Three different atoms in a one-dimensional trap

Atoms A, B and C of masses 1, 1 and 2 move on a continuous line, each in a harmonic trap with ħ = ω = 1. Pairs repel by gδ(x − x′), with g(AB) = 5, g(AC) = 1 and g(BC) = 10. E is the lowest level of even parity of the internal motion, without the centre of mass's ½.

Bounds are rounded outwards (lower ones down, upper ones up). Gaps come from the printed numbers.

In mass-scaled coordinates this is a plane oscillator, where a pair of reduced mass μ makes a δ line of strength γ = g√μ: 5√(1/2) = 3.5355 for AB, 1√(2/3) = 0.81650 for AC and 10√(2/3) = 8.1650 for BC. Each ordering fills a wedge of angle φ, with cos²φ = (1/2) × (2/3)/1² = 1/3 (54.736°) for BAC, cos²φ = (1/2) × (2/3)/1² = 1/3 (54.736°) for ABC and cos²φ = (2/3) × (2/3)/2² = 1/9 (70.529°) for ACB. Free levels are 1, 3, 3, 3, 5, 5, 5, 5, …, and hard cores on all three pairs give 1 + 180°/70.529° in ACB, so 1 ≤ E ≤ 3.553.

In the free state with (0, 0) quanta along and across AB, √π V = 3.5355 + 0.81650 + 8.1650 ≈ 12.517, so first order estimates 1 + 12.517/√π = 8.062, beyond even the hard-core value.

Weinstein weakens each line by letting it act on only n Hermite modes. With G their free resolvent, each negative eigenvalue of 1/γ + G(ε) is a level lifted above ε. Take ε = 2.29 and the mode exp(−x²/2), which leaves 1.79 for the motion across. On one line G = Γ(−0.645)/2Γ(−0.145) = 0.2546. Between lines √π G = Σⱼ C(2j, j) 4⁻ʲ cos²ʲφ/(2j + 1 − ε):
AB and AC: −1/1.29 + (1/6)/0.71 + (1/24)/2.71 + (5/432)/4.71 + (35/10368)/6.71 + …, so the whole series gives G = −0.2945
AB and BC: −1/1.29 + (1/6)/0.71 + (1/24)/2.71 + (5/432)/4.71 + (35/10368)/6.71 + …, so G = −0.2945
AC and BC: −1/1.29 + (1/18)/0.71 + (1/216)/2.71 + (5/11664)/4.71 + 4.17×10⁻⁵/6.71 + …, so G = −0.3922.
On AB, AC and BC, 1/γ + G = [[0.2828 + 0.2546, −0.2945, −0.2945], [−0.2945, 1.2247 + 0.2546, −0.3922], [−0.2945, −0.3922, 0.1225 + 0.2546]], with eigenvalues −0.0095, 0.762 and 1.64. Of one free level under 2.29, none can stay, so E ≥ 2.29. At 2.34, [[0.586, −0.268, −0.268], [−0.268, 1.528, −0.373], [−0.268, −0.373, 0.426]] lifts zero of one, too few.

Rayleigh–Ritz with polynomials in each wedge's polar coordinates gives upper bounds. Gaps are relative to the shift from 1, about 1.69.
n | trial functions | lower | upper | gap | time
1 | 7 | 2.29 | 2.81 | 31% | 0.12 s
2 | 19 | 2.658 | 2.691 | 2.0% | 0.13 s
4 | 61 | 2.6840 | 2.6890 | 0.30% | 0.16 s
8 | 127 | 2.6877 | 2.6889 | 0.071% | 0.24 s
16 | 271 | 2.68855 | 2.68890 | 0.021% | 0.49 s
32 | 433 | 2.68878 | 2.68890 | 0.0071% | 1.2 s
So 2.68878 ≤ E ≤ 2.68890. Eight modes give 2.162 without AB (whose trial ⟨V⟩ is 0.099), 2.276 without AC (whose trial ⟨V⟩ is 0.303) and 1.972 without BC (whose trial ⟨V⟩ is 0.077).

The same methods enclose the other low levels of this symmetry.
level | free | bounds (lower at n = 8) | all cores hard
second | 3 | [3.686704, 3.686752] | 1 + 180°/54.736° ≈ 4.289 in BAC
third | 3 | [3.976392, 3.976406] | 1 + 180°/54.736° ≈ 4.289 in ABC
fourth | 3 | [4.5957, 4.5995] | 3 + 180°/70.529° ≈ 5.552 in ACB
fifth | 5 | [5.390955, 5.390971] | 1 + 360°/70.529° ≈ 6.104 in ACB
sixth | 5 | [5.64142, 5.64157] | 3 + 180°/54.736° ≈ 6.289 in BAC

Scaling all couplings:
g(AB), g(AC), g(BC) | lower at n = 16 | upper
0.5, 0.1, 1 | 1.543275 | 1.543319
2.5, 0.5, 5 | 2.34690 | 2.34724
10, 2, 20 | 3.00709 | 3.00733
50, 10, 100 | 3.439854 | 3.439896